Choosing N-representability conditions beyond P, Q and G: 10 electrons in 8 orbitals of CoH(CN)⁻ with its Co–C bond stretched to 2.55 Å

CoH(CN)⁻, linear at the metal, with its Co–C bond stretched from 1.87 to 2.55 Å. It lies along z. Bond lengths in Å: Co–H 1.55; C–N 1.17. We keep 10 electrons in 8 localized ROHF/def2-SVP orbitals of the triplet, and freeze the other 32. Filled in the mean field: 1 = σ(Co–H), 2 = πx(C–N), 3 = dyz(Co), 4 = dxz(Co). Half filled: 5 = dz²(Co), 6 = dx²−y²(Co). Empty: 7 = σ*(Co–H), 8 = πx*(C–N).

H = Σ h_pq E_pq + ½ Σ (pq|rs)(E_pq E_rs − δ_qr E_ps), where E_pq = a_p†a_q + b_p†b_q, and a and b annihilate up and down electrons. Our bounds are for this finite model, defined by these rounded integrals, with h_pq = h_qp, (pq|rs) = (qp|rs) = (rs|pq) and all others zero. Repulsion integrals under 2 were replaced by their mean field. All energies are in millihartree.
h11 = −2957, h22 = −1963, h33 = −5378, h44 = −5379, h55 = −5013, h66 = −5320, h77 = −2924, h88 = −1677, h15 = −365, h17 = −130, h24 = −15, h28 = −158, h48 = −140, h57 = −939
(11|11) = 498, (11|22) = 114, (11|33) = 344, (11|44) = 344, (11|55) = 334, (11|66) = 331, (11|77) = 330, (11|88) = 122, (22|22) = 521, (22|33) = 164, (22|44) = 164, (22|55) = 161, (22|66) = 161, (22|77) = 178, (22|88) = 514, (33|33) = 910, (33|44) = 841, (33|55) = 786, (33|66) = 850, (33|77) = 420, (33|88) = 183, (44|44) = 910, (44|55) = 786, (44|66) = 850, (44|77) = 420, (44|88) = 183, (55|55) = 757, (55|66) = 769, (55|77) = 404, (55|88) = 179, (66|66) = 930, (66|77) = 416, (66|88) = 179, (77|77) = 327, (77|88) = 201, (88|88) = 550
(13|13) = 6, (14|14) = 6, (15|15) = 13, (16|16) = 2, (17|17) = 67, (27|27) = 2, (28|28) = 145, (34|34) = 34, (35|35) = 21, (36|36) = 35, (37|37) = 8, (45|45) = 21, (46|46) = 35, (47|47) = 8, (48|48) = 2, (56|56) = 37, (57|57) = 67, (67|67) = 10, (78|78) = 5
(11|15) = 38, (11|17) = −105, (11|28) = 15, (11|48) = 9, (11|57) = 20, (22|17) = 13, (22|28) = −51, (22|48) = −9, (22|57) = 6, (33|15) = 58, (33|17) = 38, (33|24) = 5, (33|28) = 30, (33|48) = 27, (33|56) = 17, (33|57) = 183, (33|67) = 5, (44|15) = 58, (44|17) = 38, (44|24) = 5, (44|28) = 30, (44|48) = 30, (44|56) = −17, (44|57) = 183, (44|67) = −5, (55|15) = 54, (55|17) = 35, (55|24) = 4, (55|28) = 29, (55|48) = 25, (55|57) = 171, (66|15) = 49, (66|17) = 42, (66|24) = 5, (66|28) = 29, (66|48) = 28, (66|57) = 173, (77|15) = 26, (77|17) = −26, (77|28) = 36, (77|48) = 9, (77|57) = 51, (88|15) = 2, (88|17) = 15, (88|28) = −10, (88|48) = −10, (88|57) = 9
(13|35) = 3, (13|36) = −4, (13|37) = 4, (14|45) = 3, (14|46) = 4, (14|47) = 4, (15|17) = −10, (15|48) = 2, (15|57) = 20, (16|67) = 3, (17|28) = 3, (17|57) = 15, (24|28) = −4, (24|57) = 2, (27|78) = 3, (28|57) = 3, (35|36) = −8, (35|37) = 7, (36|37) = −5, (45|46) = 8, (45|47) = 7, (46|47) = 5, (46|68) = 2, (48|57) = 8, (56|67) = 11

How cheaply can we bound the energy E of the lowest triplet to within 3? The variational 2-RDM (two-electron reduced density matrix) lower bound, or bootstrap, is a semidefinite program. Its unknowns are the one- and two-body moments (expectation values), and it minimizes ⟨H⟩ under conditions that the true state meets. The moments that it finds, the minimizer, need not be those of any state. They can be taken real, and averaged over spin rotations and the changes of orbitals' signs that leave H unchanged. For an open shell, averaging over rotations makes the program smaller but the bound weaker. We start with the sum rules ⟨N⟩ = 10, ⟨E_pq N⟩ = 10⟨E_pq⟩ and ⟨S²⟩ = 2, and with ⟨O†O⟩ ≥ 0 for every O that removes two electrons (the P condition), adds two (Q) or moves one (G). At each step we try further conditions, going on to larger ones, up to a limit, if none gains much. We shortlist them by their results, and from that list keep the cheapest that meets the target, or else the cheapest that gains at least half as much as the best.

For orbital 1, say, α1 = a1†a1, β1 = b1†b1, α1′ = 1 − α1, n1 = E11, m1 = 2 − n1, q1 = n1 − 1, S1 is its spin, and z1, s1 and d1 project on zero, single and double occupation. A configuration lists the number of electrons in each orbital. The upper bound comes from a truncated configuration-interaction (CI) trial state, here CI in the configurations 22122100, 22121200, 20122102, 22120120, 22121110, 02122120, 20121202 and 12122110, at −21976.37. Its main configurations, with their weights rounded down, are 22122100 85.4%, 22121200 10.4%, 20122102 2.2%, 22120120 0.54%, 02122120 0.43%, 22121110 0.36%. We build several such states with the help of full CI, which is affordable here, and pick one with a small error. Full CI also guides the search, by showing how much is left to gain. Numbers are computed in floating point unless they are called proved. Proved bounds are rounded outwards. Unproved energies and gains can be off by 1 in their last digit, as we round them so that they add up. Working uses the printed numbers, an expectation value given without working uses the unrounded moments, and a 0 may be a small number rounded.

Step 1. P, Q and G give −21988.84, which leaves a gap of 12.47. We show a few of the moments, rounded, in units of 10⁻⁴. We mostly pick ones that differ a lot from the trial state's, or that a test below depends on.
moment | meaning | trial state | minimizer
m4 | holes in dxz(Co) | 0 | 4054
q3 | excess electrons in dyz(Co) | 0 | 4311
s3 | dyz(Co) singly occupied | 10000 | 5661
m1n7 | holes in σ(Co–H) times electrons in σ*(Co–H) | 194 | 580
m5n7 | holes in dz²(Co) times electrons in σ*(Co–H) | 256 | 1164
E75 | an electron from dz²(Co) to σ*(Co–H) | −398 | −900
E75² | a pair from dz²(Co) to σ*(Co–H) | −1371 | −2541
Against the trial state, the minimizer changes the terms of H that move no electrons by +18.6. Among the others, it saves most on moving an electron from dz²(Co) to σ*(Co–H) (−8.3), then a pair from dz²(Co) to σ*(Co–H) (−7.8), then a pair from σ(Co–H) to σ*(Co–H) (−3.8).

Erdahl's T1 condition is ⟨O†O + OO†⟩ ≥ 0 for any sum O of products of three annihilators. The three-body terms cancel. T2 is like T1, but for products of a creator followed by two annihilators. The negative eigenvalues of the whole T1 matrix, over spin orbitals, add up to −2762 in those units, with most weight on products of the orbitals 157 (25%), 278 (15%), 268 (8%) and 557 (8%). Those of T2 add up to −11480, led by 6†17 (6%), 7†57 (6%), 7†67 (4%) and 5†28 (4%).

To find the numbered tests, we scan thousands of simple inequalities at the minimizer, and pick a few that it breaks, favouring short ones with a large estimated gain.

(1) X = α1′ + α5′ − α7 takes integer values, so X(X − 1) ≥ 0.
⟨½X(X − 1)⟩ = ⟨α7 + α1′α5′ − α1′α7 − α5′α7⟩ = 337 + 43 − 152 − 316 = −88, which is impossible. The trial state gives 9.2.

(2) X = m1 + m5 − n7, or 4 less the electrons in σ(Co–H), dz²(Co) and σ*(Co–H), takes integer values, so X² ≥ X.
⟨X⟩ = ⟨m1 + m5 − n7⟩ = 314 + 1724 − 673 = 1365
⟨X²⟩ = ⟨m1 + m5 + n7 + 2 z1 + 2 z5 + 2 d7 + 2 m1m5 − 2 m1n7 − 2 m5n7⟩ = 314 + 1724 + 673 + 2(84) + 2(185) + 2(285) + 2(178) − 2(580) − 2(1164) = 687
⟨½X(X − 1)⟩ = ½(687) − ½(1365) = −339, which is impossible. The trial state gives 0.

T2′ extends T2 by letting each of its two squares add its own single annihilators, on any of the same orbitals, to O. Braces limit O to some orbitals. Three sets in braces give the orbitals for each of O's three factors. Doublet or quartet limits O to that spin. We can ask that a few orbitals have a positive reduced density matrix, with only the electron numbers and spins that the other orbitals can complete. Its higher moments are new unknowns, shared with any other condition on those orbitals.
A condition's cost is its number of Lagrange multipliers: one for an equation or inequality, and r(r + 1)/2 for each spin block with r rows, which makes 6304 for P, Q and G. Its least eigenvalue is that of its matrix at the current minimizer, in the moments' units, with a row for each distinct product of operators. Its gain is the rise in the bound when we add it and solve again. A density matrix has a row for each allowed state. Higher moments are chosen to make the least eigenvalue as large as possible, even where kept conditions share them.
To search for good orbitals for a type of condition, we estimate the gains of many choices, solve with up to three of the most promising, and list the best. Other candidates may just take the orbitals of a numbered test. In all we solve with 12 conditions, and list 9.
condition | cost | least eigenvalue | gain
(1) alone | 1 | – | 1.10
(2) alone | 1 | – | 0.74
doublet T1 on {5}{7}{1,5,7} | 10 | −83 | 0.61
T2 on {6}†{1,7}{1,5,7} | 42 | −123 | 0.57
(1) for every choice of orbitals | 56 | – | 1.42
quartet T2 on {6,7}†{1,6,7}{5,6,7} | 78 | −75 | 0.76
T2′ on {6,7} | 81 | −53 | 0.14
density matrix of {1,5,7} | 104 | −9.8 | 2.85
T1 on {1,7}{5,8}{1,2,5,8} | 289 | −93 | 1.91
We keep the density matrix of {1,5,7}, and the gap falls to 9.62.

Step 2.
moment | meaning | trial state | minimizer
d7 | σ*(Co–H) doubly occupied | 99 | 248
q3 | excess electrons in dyz(Co) | 0 | 3479
s3 | dyz(Co) singly occupied | 10000 | 6490
m2n7 | holes in πx(C–N) times electrons in σ*(Co–H) | 0 | 288
E75² | a pair from dz²(Co) to σ*(Co–H) | −1371 | −2333

The negative eigenvalues of T1 add up to −1861, led by 278 (27%), 457 (11%), 248 (9%) and 178 (8%). Those of T2 add up to −10482, led by 5†28 (5%), 4†28 (4%), 6†17 (4%) and 7†57 (3%).

(3) W = 3 S6·S7 + 2 S5·S7 vanishes unless σ*(Co–H) has an unpaired electron. If only orbital 6 has one too, W ≥ −9/4, and if only 5 has, W ≥ −3/2. If both have, W is 5/4 in the quartet and −5/4 ± ½√7 in the doublets. So, rounding down, W ≥ −(21/8) s7.
⟨(21/8) s7 + 3 S6·S7 + 2 S5·S7⟩ = (21/8)(120) + 3(−119) + 2(−57) = −156, which is impossible. The trial state gives 86. Mixing in 156/242 ≈ 64% of the trial state would repair it, so alone it can close at most that much of the gap.

(4) X = α7 + α8 + β8 − α2′ − β2′ takes integer values, so X(X − 1) ≥ 0.
⟨½X(X − 1)⟩ = ⟨α2′ + β2′ + α2′β2′ − α2′α7 − β2′α7 − α2′α8 − β2′α8 − α2′β8 − β2′β8 + α7α8 + α7β8 + α8β8⟩ = 286 + 286 + 280 − 73 − 71 − 280 − 277 − 277 − 280 + 23 + 20 + 288 = −75, which is impossible. The trial state gives 0.

We solve with 11 conditions, and list 8.
condition | cost | least eigenvalue | gain
(4) alone | 1 | – | 0.70
(3) alone | 1 | – | 0.09
quartet T2 on {6,7}†{1,6,7}{5,6,7} | 78 | −42 | 0.35
T2′ on {2,4} | 81 | −106 | 0.02
density matrix of {5,6,7} | 104 | −4.9 | 0.99
density matrix of {2,7,8} | 104 | −3.2 | 0.97
doublet T1 on {2,8}{5,7}{2,4,8} | 136 | −65 | 1.44
T2 on {1,3,4,5,7}†{2}{2,4,8} | 380 | −90 | 0.51
We keep the density matrix of {5,6,7}, and the gap falls to 8.63.

Step 3.
moment | meaning | trial state | minimizer
m4 | holes in dxz(Co) | 0 | 3403
s3 | dyz(Co) singly occupied | 10000 | 6672
m2n7 | holes in πx(C–N) times electrons in σ*(Co–H) | 0 | 268
S2·S4 | spin correlation of πx(C–N) and dxz(Co) | 0 | 77
E75² | a pair from dz²(Co) to σ*(Co–H) | −1371 | −2226

The negative eigenvalues of T1 add up to −1525, led by 278 (31%), 248 (12%), 238 (11%) and 178 (10%). Those of T2 add up to −8145, led by 5†28 (5%), 4†28 (5%), 8†48 (4%) and 2†24 (3%).

(5) The spin of dxz(Co) can couple to πx(C–N) only while that holds one electron, and S2·S4 is −¾ in a singlet and ¼ in a triplet. So S2·S4 ≤ ¼ s2.
⟨¼ s2 − S2·S4⟩ = ¼(11) − 77 ≈ −74, which is impossible. The trial state gives 0.

(6) X = α7 + β8 − α2′ takes integer values, so X(X − 1) ≥ 0.
⟨½X(X − 1)⟩ = ⟨α2′ − α2′α7 − α2′β8 + α7β8⟩ = 284 − 69 − 277 + 18 = −44, which is impossible. The trial state gives 0.

We solve with 28 conditions, and list 12. From a long list like this one we also drop some at random, but never the best of all.
condition | cost | least eigenvalue | gain
(5) alone | 1 | – | 0.02
(6) alone | 1 | – | 0.32
density matrix of {2,4} | 15 | −38 | 0.02
T1 on {2,4}{2,8}{5,7} | 126 | −62 | 1.39
doublet T1 on {2,8}{5,7}{2,4,8} | 136 | −63 | 1.30
density matrices of {2,4,8}, {2,6,8}, {3,5,6} and {4,5,6} | 416 | −9.7 | 0.93
T2 on {1,3,4,5,7,8}†{2}{2,4,8} | 543 | −85 | 0.44
density matrix of {3,5,6,7} | 879 | −3.3 | 1.36
quartet T2 on {5,7,8}†{2,5,6,7,8}{4,5,6,7,8} | 1035 | −41 | 0.12
T2′ on {1,3,4,5,7,8}†{2}{2,4,8} | 1068 | −87 | 0.44
T1 on {2,3,4,5,7,8} | 2695 | −93 | 1.48
T2′ on {3,5,6,7} | 2928 | −109 | 0.78
We keep T1 on {2,4}{2,8}{5,7}, and the gap falls to 7.24.

Step 4.
moment | meaning | trial state | minimizer
d7 | σ*(Co–H) doubly occupied | 99 | 201
q3 | excess electrons in dyz(Co) | 0 | 3741
s3 | dyz(Co) singly occupied | 10000 | 6225
S3·S8 | spin correlation of dyz(Co) and πx*(C–N) | 0 | 81
E75² | a pair from dz²(Co) to σ*(Co–H) | −1371 | −2031
Against the trial state, the minimizer changes the terms of H that move no electrons by +12.3. Among the others, it saves most on moving a pair from dz²(Co) to σ*(Co–H) (−4.4), then an electron from dz²(Co) to σ*(Co–H) (−4.3), then a pair from σ(Co–H) to σ*(Co–H) (−2.4).

The negative eigenvalues of T1 add up to −954, led by 238 (23%), 248 (17%), 268 (14%) and 178 (12%). Those of T2 add up to −6124, led by 8†48 (5%), 6†28 (4%), 7†37 (4%) and 8†38 (4%).

(7) While σ*(Co–H) holds one electron, the other orbitals have spin ½ or 3/2, to make 1 in all. Then S7·S = ½(S² + S7² − (S − S7)²) is 1 or −½. So S7·S ≥ −½ s7.
⟨S7·S⟩ = ⟨¾ s7 + S1·S7 + S2·S7 + S3·S7 + S4·S7 + S5·S7 + S6·S7 + S7·S8⟩ = ¾(124) + (−17) + 0 + (−124) + (−61) + (−34) + (−51) + 1 = −193
⟨½ s7 + S7·S⟩ = ½(124) + (−193) = −131, which is impossible. The trial state gives 27.3. So alone it can close at most 131/158.3 ≈ 83% of the gap.

(8) W = S4·S8 − 2 S3·S8 vanishes unless πx*(C–N) has an unpaired electron. If only orbital 4 has one too, W ≥ −¾, and if only 3 has, W ≥ −½. If both have, W is −¼ in the quartet and ¼ ± ½√7 in the doublets. So, rounding down, W ≥ −(9/8) s8.
⟨(9/8) s8 + S4·S8 − 2 S3·S8⟩ = (9/8)(9) + (−51) − 2(81) ≈ −203, which is impossible. The trial state gives 0.

We solve with 18 conditions, and list 12.
condition | cost | least eigenvalue | gain
(8) alone | 1 | – | 0.02
(7) alone | 1 | – | 0.07
(7) for every choice of orbitals | 8 | – | 0.07
density matrix of {3,4,8} | 104 | −10 | 0.06
density matrix of {3,5,6,7} | 879 | −3.2 | 1.10
T1 on {2,3,4,5,7,8} | 2695 | −110 | 0.09
quartet T2 on {1,7,8}†{2,3,4,5,8}{1,3,4,5,6,7,8} | 2850 | −44 | 0.10
T2′ on {3,4,5,6}†{4,5,6,7}{3,4,5,6,7} | 6491 | −96 | 1.17
T1 on {1,2,4,5,6,7,8} | 6958 | −79 | 0.84
T2′ on {1,2,5,7,8} | 10455 | −17 | 1.39
quartet T2 on {1,2,3,6,7,8}†{1,3,4,5,6,7,8}{2,3,4,5,6,7,8} | 14196 | −52 | 0.18
all of T1 | 15792 | −110 | 1.02
The last addition has cut the gain of T1 on {2,3,4,5,7,8} from 1.48 to 0.09. We keep the density matrix of {3,5,6,7}, and the gap falls to 6.14.

Step 5.
moment | meaning | trial state | minimizer
d8 | πx*(C–N) doubly occupied | 257 | 273
q3 | excess electrons in dyz(Co) | 0 | 4589
s3 | dyz(Co) singly occupied | 10000 | 5397
S4·S8 | spin correlation of dxz(Co) and πx*(C–N) | 0 | −44
E75 | an electron from dz²(Co) to σ*(Co–H) | −398 | −711

The negative eigenvalues of T1 add up to −834, led by 238 (19%), 268 (17%), 178 (12%) and 248 (11%). Those of T2 add up to −4957, led by 8†48 (5%), 6†28 (5%), 2†26 (4%) and 4†28 (4%).

(9) The spin of πx*(C–N) can't pair fully with dxz(Co) and dx²−y²(Co) at once. They have spin j ≤ 1, and its product with a spin ½ is at least −(j + 1)/2. So S8·(S4 + S6) ≥ −s8.
⟨s8 + S4·S8 + S6·S8⟩ = 8 + (−44) + (−30) = −66, which is impossible. The trial state gives 0.

We solve with 12 conditions, and list 10.
condition | cost | least eigenvalue | gain
(9) alone | 1 | – | 0.01
(9) for every choice of orbitals | 168 | – | 0.02
density matrix of {4,5,6,7} | 879 | −2.2 | 0.88
density matrices of {1,4,5,6} and {4,5,6,7} | 1758 | −2.2 | 1.23
T2′ on {4,5,6,7} | 2928 | −66 | 0.31
T2′ on {1,2,5,7,8} | 10455 | −15 | 1.12
quartet T2 on {1,2,4,5,7,8}†{1,3,4,5,6,7,8}{2,3,4,5,6,7,8} | 14196 | −40 | 0.23
all of T1 | 15792 | −76 | 1.00
T2 on {1,4,5,6,7}†{1,4,5,6,7}{1,4,5,6,7,8} | 18250 | −103 | 0.65
T2 on {1,4,5,6,7,8}†{1,4,5,6,7}{1,4,5,6,7,8} | 26250 | −110 | 0.95
We keep the density matrix of {4,5,6,7}, and the gap falls to 5.26.

Step 6.
moment | meaning | trial state | minimizer
q3 | excess electrons in dyz(Co) | 0 | 2562
s3 | dyz(Co) singly occupied | 10000 | 7419
z2 | πx(C–N) empty | 257 | 272
S2·S6 | spin correlation of πx(C–N) and dx²−y²(Co) | 0 | 71
E71² | a pair from σ(Co–H) to σ*(Co–H) | −1223 | −1588

The negative eigenvalues of T2 add up to −5099, led by 8†48 (5%), 6†28 (5%), 4†28 (4%) and 4†17 (4%).

(10) The spin of dx²−y²(Co) can couple to πx(C–N) only while that holds one electron. So S2·S6 ≤ ¼ s2.
⟨¼ s2 − S2·S6⟩ = ¼(42) − 71 = −60.5, which is impossible. The trial state gives 0.

We solve with 6 conditions, and list 5.
condition | cost | least eigenvalue | gain
(10) alone | 1 | – | 0.00
density matrix of {1,4,5,6} | 879 | −1.6 | 0.35
density matrices of {1,4,5,6} and {4,5,6,7} | 1758 | −1.6 | 0.35
T2 on {1,5,6,7}†{3,4,8}{1,2,5,6,7} | 9090 | −98 | 0.39
T2′ on {1,3,4,5,6,7} | 30201 | −158 | 1.57
We keep T2′ on {1,3,4,5,6,7}, and the gap falls to 3.69.

Step 7.
moment | meaning | trial state | minimizer
q3 | excess electrons in dyz(Co) | 0 | 1760
s3 | dyz(Co) singly occupied | 10000 | 8236
m2m4 | holes in πx(C–N) times holes in dxz(Co) | 0 | 668
E42² | a pair from πx(C–N) to dxz(Co) | 0 | 9
E71² | a pair from σ(Co–H) to σ*(Co–H) | −1223 | −1484
Against the trial state, the minimizer changes the terms of H that move no electrons by +7.4. Among the others, it saves most on moving a pair from σ(Co–H) to σ*(Co–H) (−1.7), then a pair from πx(C–N) to πx*(C–N) (−1.7), then an electron from dz²(Co) to σ*(Co–H) (−1.4).

The negative eigenvalues of T1 add up to −675, led by 178 (25%), 268 (21%), 448 (16%) and 248 (15%). Those of T2 add up to −3239, led by 8†48 (7%), 8†28 (6%), 4†28 (6%) and 6†48 (5%).

(11) An orbital that is empty or doubly occupied acts as a spin ½ (Anderson's pseudospin), which adding a pair flips. W = ¼[(n2 − 1)(n4 − 1) + (E24² + E42²)] is a product of the pseudospins of πx(C–N) and dxz(Co). It is ¼ or −¾ if neither is singly occupied, and otherwise 0. So W ≤ ¼(1 − s4).
⟨¼(1 − s4) − W⟩ = ⟨¼ m2 + ½ z4 − ¼ m2m4 − ½ E42²⟩ = ¼(575) + ½(7) − ¼(668) − ½(9) = −24.25, which is impossible. The trial state gives 129.

condition | cost | least eigenvalue | gain
density matrix of {2,4} | 15 | −13 | 0.00
(11) for every choice of orbitals | 56 | – | 0.00
T2 on {1,2,4,5,6,8}†{1,6,8}{2,4,8} | 6429 | −88 | 0.20
T2′ on {1,2,4,7,8} | 10455 | −189 | 0.47
all of T1 | 15792 | −71 | 0.40
We keep T2′ on {1,2,4,7,8}, and the gap falls to 3.22.

Step 8.
moment | meaning | trial state | minimizer
q3 | excess electrons in dyz(Co) | 0 | 1264
s3 | dyz(Co) singly occupied | 10000 | 8734
S2·S3 | spin correlation of πx(C–N) and dyz(Co) | 0 | 68
S3·S8 | spin correlation of dyz(Co) and πx*(C–N) | 0 | 81
E71² | a pair from σ(Co–H) to σ*(Co–H) | −1223 | −1445

The negative eigenvalues of T1 add up to −507, led by 238 (39%), 268 (35%), 258 (12%) and 278 (4%). Those of T2 add up to −2731, led by 8†68 (8%), 8†38 (8%), 6†28 (7%) and 3†28 (7%).

(12) This tests the spins and occupations of πx(C–N), dyz(Co) and πx*(C–N) with the T2 operators u = a3†a2a8, v = b3†a2b8 and w = b3†b2a8, writing (u,v) for ⟨u†v + vu†⟩.
(u,u) = ⟨α2α3′α8 + α2′α3α8′⟩ = ⟨α8 + α2′α3 − α2′α8 − α3α8⟩ = 279 + 139 − 276 − 183 = −41, which is already impossible
(v,v) = ⟨α2β3′β8 + α2′β3β8′⟩ = ⟨β8 + α2′β3 − α2′β8 − β3β8⟩ = 279 + 184 − 275 − 183 = 5
(w,w) = ⟨β2β3′α8 + β2′β3α8′⟩ = ⟨α8 + β2′β3 − β2′α8 − β3α8⟩ = 279 + 139 − 275 − 129 = 14
(u,v) = ⟨a3†b8†b3a8⟩ = −54
(u,w) = ⟨a2†b3†b2a3⟩ = −45
(v,w) = ⟨−a2†b8†b2a8⟩ = −2
For O = 2u + v + w, (O,O) = 4(−41) + 5 + 14 + 4(−54) + 4(−45) + 2(−2) = −545, which is impossible. The trial state gives 0.

condition | cost | least eigenvalue | gain
(12) alone | 1 | – | 0.01
T2 on {2,3,8} | 423 | −104 | 0.01
doublet T1 | 14196 | −99 | 0.15
T2 on {3,4,6,7}†{2,3,4,7}{1,2,5,6,8} | 15172 | −93 | 0.06
all of T1 | 15792 | −99 | 0.16
We keep doublet T1, and the gap falls to 3.07.

We stop here, at our limit of eight steps.

These eight additions cost 56944, and fall short of the target. Leaving out each addition in turn would lose 0.04, 0.00, 0.13, 0.13, 0.07, 1.24, 0.25 and 0.15. For comparison, P, Q and G would leave 7.23 with all of T1 at a cost of 15792, or 2.87 with all of T2′ at a cost of 164856.

For the member of the multiplet with Sz = S, which S₊ annihilates, instead of the average over rotations, P, Q and G alone would cost 18200 and leave an energy gap of 6.24.

For the conditions that we kept, the Lagrange multipliers write H as a constant plus terms with nonnegative expectation values (a sum-of-squares certificate, too long to print). Rounding them and the trial state, checking in exact arithmetic and rounding the result outwards proves −21979.45 ≤ E ≤ −21976.37.
Evaluating the certificate in the trial state shows where the remaining gap is, rounded so as to add up: 0.13 in P, 0.38 in Q, 0.57 in G, 0.15 in the density matrix of {1,5,7}, 0.11 in T1 on {2,4}{2,8}{5,7}, 0.02 in the density matrix of {3,5,6,7}, 0.12 in the density matrix of {4,5,6,7}, 0.83 in T2′ on {1,3,4,5,6,7}, 0.18 in T2′ on {1,2,4,7,8} and 0.58 in doublet T1. The other condition has under 0.01. Full CI gives −21978.68, so 2.31 of the gap is the trial state's own error.